Chiral Rabi model with a Kerr term: lowest level of a sector

A doublet (σz = ±1, σ₊ = σ₋† = |↑⟩⟨↓|) couples to untruncated oscillators a and b. In units of a's quantum,
H = a†a + 0.75b†b + 0.2a†²a² + (aσ₊ + a†σ₋) + (b†σ₊ + bσ₋).
Enclose the lowest energy E among the states that H connects to |0,0,↓⟩ (no quanta in a, none in b).

Bounds are rounded outwards (lower ones down, upper ones up). Gaps, misses and percentage errors come from the printed numbers.

aσ₊ annihilates |0,0,↓⟩, and b†σ₊ and a†σ₋ alternately generate |0,0,↓⟩, |0,1,↑⟩, |1,1,↓⟩, |1,2,↑⟩, |2,2,↓⟩, …. In this chain d(n) = ⟨n|H|n⟩ and β(n) = ⟨n−1|H|n⟩², counting sites from 0.
|j,j,↓⟩: d(2j) = j + 0.75j + 0.2j(j−1) = 0.2j² + 1.55j, β(2j) = j.
|j,j+1,↑⟩: d(2j+1) = j + 0.75(j+1) + 0.2j(j−1) = 0.2j² + 1.55j + 0.75, β(2j+1) = j+1.
Thus d = 0, 0.75, 1.75, 2.5, 3.9, 4.65, 6.45, 7.2, … and β = 0, 1, 1, 2, 2, 3, 3, 4, ….

For any weight q > 0, a link can lower the energy by at most qψ(n)² + (β/q)ψ(n−1)², by a completed square. So H ≥ diag R, with R(n) = d(n) − q(n) − β(n+1)/q(n+1) and q(0) = 0. The weights q(2j) = 1.6j and q(2j+1) = j+1 give
R(2j) = 0.2j² + 1.55j − 1.6j − 1 = 0.2j² − 0.05j − 1,
R(2j+1) = 0.2j² + 1.55j + 0.75 − (j+1) − 0.625 = 0.2j² + 0.55j − 0.875.
So R = −1, −0.875, −0.85, −0.125, −0.3, … and E ≥ R(0) = −1.

Now keep sites 0 to 5 exact. For the tail, q(2j) = 1.25j and q(2j+1) = 1.25(j+1) give
R(2j) = 0.2j² + 1.55j − 1.25j − 0.8 = 0.2j² + 0.3j − 0.8,
R(2j+1) = 0.2j² + 1.55j + 0.75 − 1.25(j+1) − 0.8 = 0.2j² + 0.3j − 1.3.
Beyond site 5, R(n) ≥ R(7) = 1.4 ≥ x = −0.89, so there the pivots of H − x, eliminated inwards by p(n) = d(n) − x − β(n+1)/p(n+1), are at least q(n). From q(6) = 3.75, rounding down:
p(5): 5.54 − 3/3.75 → 4.74
p(4): 4.79 − 3/4.74 → 4.157
p(3): 3.39 − 2/4.157 → 2.908
p(2): 2.64 − 2/2.908 → 1.952
p(1): 1.64 − 1/1.952 → 1.127
p(0): 0.89 − 1/1.127 → 0.002
All are positive, so E ≥ −0.89. The state ψ = (50, −44, 23, −11, 4, −1) has Σψ² = 5103 and Σdψ² = 1452 + 925.75 + 302.5 + 62.4 + 4.65 = 2747.3, and the links subtract 2(2200√1 + 1012√1 + 253√2 + 44√2 + 4√3) ≥ 7277.8, so ⟨H⟩ ≤ (2747.3 − 7277.8)/5103 ≤ −0.887.

The coupling lowers the level by S = d(0) − E ≈ 0.888. Each row is a separate certificate, whose pivots keep more digits than the worked ones.
last site kept | lower (pivots) | upper (chain cut there) | gap/S | time
1 | −1.03 | −0.69 | 0.38 | 4 ms
2 | −0.901 | −0.834 | 0.075 | 3 ms
3 | −0.898 | −0.878 | 0.023 | 4 ms
5 | −0.88838 | −0.88812 | 2.9e-4 | 4 ms
6 | −0.888256 | −0.888240 | 1.8e-5 | 4 ms
8 | −0.888249932 | −0.888249886 | 5.2e-8 | 5 ms

The bound −1 misses by 13% of S, of which 78% is ⟨R⟩ − R(0) and 22% the dropped squares. Uncertified, ⟨a†a⟩ ≈ 0.131, ⟨b†b⟩ ≈ 0.540 and ⟨σz⟩ ≈ −0.182.

Second-order perturbation theory about site 0 gives 0 − 1/0.75 ≈ −1.333, which is too low by 50% of S. Fourth order adds (1/0.75²)(1/0.75 − 1/1.75) ≈ 1.354, and the sum, 0.021, is too high by 102% of S.

With the couplings scaled by λ, new round weights, and the miss and S taken from each row's upper bound:
λ | bound from the least R | E | its miss/S
0.25 | −0.1000 | [−0.0788, −0.0787] | 27%
0.5 | −0.3125 | [−0.2797, −0.2796] | 12%
1.5 | −1.875 | [−1.694, −1.693] | 11%
2 | −2.850 | [−2.680, −2.679] | 6.4%
3 | −5.600 | [−5.140, −5.139] | 9.0%